Ground-space overlaps and the gap of a 5-state chain with a matrix-product ground state

On an infinite chain with the states |0⟩, |1⟩, |2⟩, |3⟩, |4⟩, Ω has amplitudes ⋯A(s₁)A(s₂)⋯, where
A(0) = [[0,1,0], [0,0,−2], [1,0,0]]
A(1) = [[2,0,0], [0,1,0], [0,0,1]]
A(2) = [[0,1,0], [0,0,1], [−1,0,0]]
A(3) = [[0,0,1], [1,0,0], [0,1,0]]
A(4) = [[0,1,0], [0,0,−1], [−2,0,0]]
In H = Σhᵢ, each h projects 2 adjacent sites on the kernel of their density matrix in Ω. Bound the bulk gap Δ.

All bounds are rounded outwards (lower ones down, upper ones up). Percentages come from the printed bounds.

The entries of A(s₁)A(s₂) give the 2-site states that occur in Ω:
(1,1): |03⟩ + 4|11⟩ + |23⟩ + |30⟩ − |32⟩ − 2|34⟩ + |43⟩
(1,2): |01⟩ + 2|10⟩ + 2|12⟩ + 2|14⟩ + |21⟩ + |33⟩ + |41⟩
(1,3): −2|00⟩ + |02⟩ − |04⟩ + 2|13⟩ − 2|20⟩ + |22⟩ − |24⟩ + |31⟩ − 2|40⟩ + |42⟩ − |44⟩
(2,1): −2|00⟩ + 2|02⟩ + 4|04⟩ + |13⟩ + |20⟩ − |22⟩ − 2|24⟩ + 2|31⟩ − |40⟩ + |42⟩ + 2|44⟩
(2,2): −2|03⟩ + |11⟩ + |23⟩ + |30⟩ + |32⟩ + |34⟩ − |43⟩
(2,3): −2|01⟩ − 2|10⟩ + |12⟩ − |14⟩ + |21⟩ + |33⟩ − |41⟩
(3,1): 2|01⟩ + |10⟩ − |12⟩ − 2|14⟩ − 2|21⟩ + |33⟩ − 4|41⟩
(3,2): |00⟩ + |02⟩ + |04⟩ + |13⟩ − |20⟩ − |22⟩ − |24⟩ + |31⟩ − 2|40⟩ − 2|42⟩ − 2|44⟩
(3,3): |03⟩ + |11⟩ − |23⟩ − 2|30⟩ + |32⟩ − |34⟩ − 2|43⟩
They span 9 of 25 dimensions. Products of length 2 span all 3×3 matrices and 3 sites have exactly 9 zero-energy states. So on any longer stretch those differ only by their end indices, and Ω is the infinite chain's only one.

Lower bounds. Let εₘ be the least nonzero level of m consecutive terms with open ends. Terms more than 1 apart commute, so their products are ≥ 0, and ‖h‖ ≤ 1. Squaring the block and adding its translates, as Knabe did, then gives Δ ≥ (mεₘ − 1)/(m − 1), which no length below makes positive. A semidefinite program also finds a γ for which H² − γH splits into positive m-term pieces and positive distant products, so Δ ≥ γ.
m | largest matrix | εₘ ≥ | unknowns in the program | γ | seconds
2 | 47 | 0.0762 | 56 | fails (≈ −0.56) | 0.06
3 | 219 | 0.1162 | 2322 | 0.0755 | 6

The transfer map E(X) = ΣA(s)XA(s)ᵀ is [[4,3,1], [1,1,6], [6,1,1]] on X₁₁,X₂₂,X₃₃ and [[2,−2,1], [1,1,−1], [−2,1,2]] on X₁₂,X₂₃,X₃₁ (likewise transposed). From (x − 1)²(x − 8)(x² + 2x + 10)(x² − 4x + 9)² = 0 its top eigenvalue is λ = 8, with left eigenvector L = diag(43, 22, 25) and right R = diag(1, 1, 1). The next in modulus is 3.16e^(±0.60πi), so the correlation length is 1.08.

Inner products of n-site ground states are entries of Eⁿ, here block by block:
E²: [[25,16,23], [41,10,13], [31,20,13]]; [[0,−5,6], [5,−2,−2], [−7,7,1]]
E³: [[254,114,144], [252,146,114], [222,126,164]]; [[−17,1,17], [12,−14,3], [−9,22,−12]]
They fix δ = ‖G_XY G_YZ − G_XYZ‖, where G projects on the zero-energy states of adjacent stretches X, Y, Z. Following Fannes, Nachtergaele and Werner, cover the chain by blocks XY of m terms, s = |X| = |Z| sites apart. Each is at least εₘ(1 − G), and those projectors add up to an operator with gap at least 1 − 2δ. Averaging over the s placements gives Δ ≥ (s/m)εₘ(1 − 2δ):
2+1+2 sites: δ ≤ 0.675, no bound
2+2+2 sites: δ ≤ 0.258, Δ ≥ (2/3)·0.1162·0.484 ≥ 0.0374
Nachtergaele's martingale method instead sorts an excitation by the leftmost site Z at which it leaves the ground space. If YZ has n sites and m terms, X is infinite and δ√n < 1, then Δ ≥ εₘ(1 − δ√n)²/m:
∞+2+1 sites: δ ≤ 0.285, δ√3 ≤ 0.494, Δ ≥ 0.0762·0.506²/2 ≥ 0.00975
∞+3+1 sites: δ ≤ 0.108, δ√4 ≤ 0.216, Δ ≥ 0.1162·0.784²/3 ≥ 0.0238

One site has density matrix [[156,0,−26,0,37], [0,219,0,0,0], [−26,0,90,0,71], [0,0,0,90,0], [37,0,71,0,165]]/720. A single mode Σₓe^(ikx)(Oₓ − ⟨O⟩)Ω is orthogonal to Ω, so Δ is at most its energy f/S, where f and S are the Fourier sums over all x of ⟨O₀†HOₓ⟩ and of the connected Cₓ = ⟨O₀†Oₓ⟩. Cₓ and S come from unrounded values. The 9 best distinct bounds from the |s⟩⟨t|, with k the best multiple of π/2 or π/3 for each O:
O | ⟨O⟩ | C₀, C₁, C₂ | f | k | S | Δ ≤
|0⟩⟨1| | 0 | 73/240, 7/180, 41/2304 | 0.3422 − 0.04697 cos k | 0 | 0.4198 | 0.704
|0⟩⟨2| | −13/360 | 0.124, −0.0129, −0.00907 | 0.1403 − 0.03621 cos k | π/2 | 555/3904 | 0.987
|0⟩⟨3| | 0 | 1/8, −17/1920, −0.0113 | 0.136 − 0.0362 cos k | π/3 | 0.137 | 0.861
|1⟩⟨0| | 0 | 13/60, 7/180, 41/2304 | 0.2277 − 0.02238 cos k | 0 | 0.3323 | 0.618
|1⟩⟨1| | 73/240 | 0.212, 0.0351, 43/28800 | 0.1998 − 0.05305 cos k | 0 | 0.2761 | 0.532
|1⟩⟨2| | 0 | 1/8, 79/2880, 41/46080 | 0.1117 + 0.01796 cos k | π/3 | 0.1599 | 0.755
|1⟩⟨3| | 0 | 1/8, 31/1152, 1/1536 | 0.1167 + 0.03102 cos k | 0 | 73/410 | 0.830
|1⟩⟨4| | 0 | 11/48, 77/1440, 77/7680 | 0.1991 + 0.006580 cos k | 0 | 0.3426 | 0.601
|4⟩⟨1| | 0 | 73/240, 77/1440, 77/7680 | 0.3199 − 0.02965 cos k | 0 | 0.4176 | 0.696
Optimizing a plane wave of one tensor that replaces the A's on 1, 2, 3 sites (36, 180, 900 parameters, 8 s) gives Δ ≤ 0.200, 0.175, 0.170 at k = 29π/48.

So 0.0755 ≤ Δ ≤ 0.170, a width of 56% of the upper bound. Overlapping blocks reach 22% of the upper bound, and the martingale method 14%.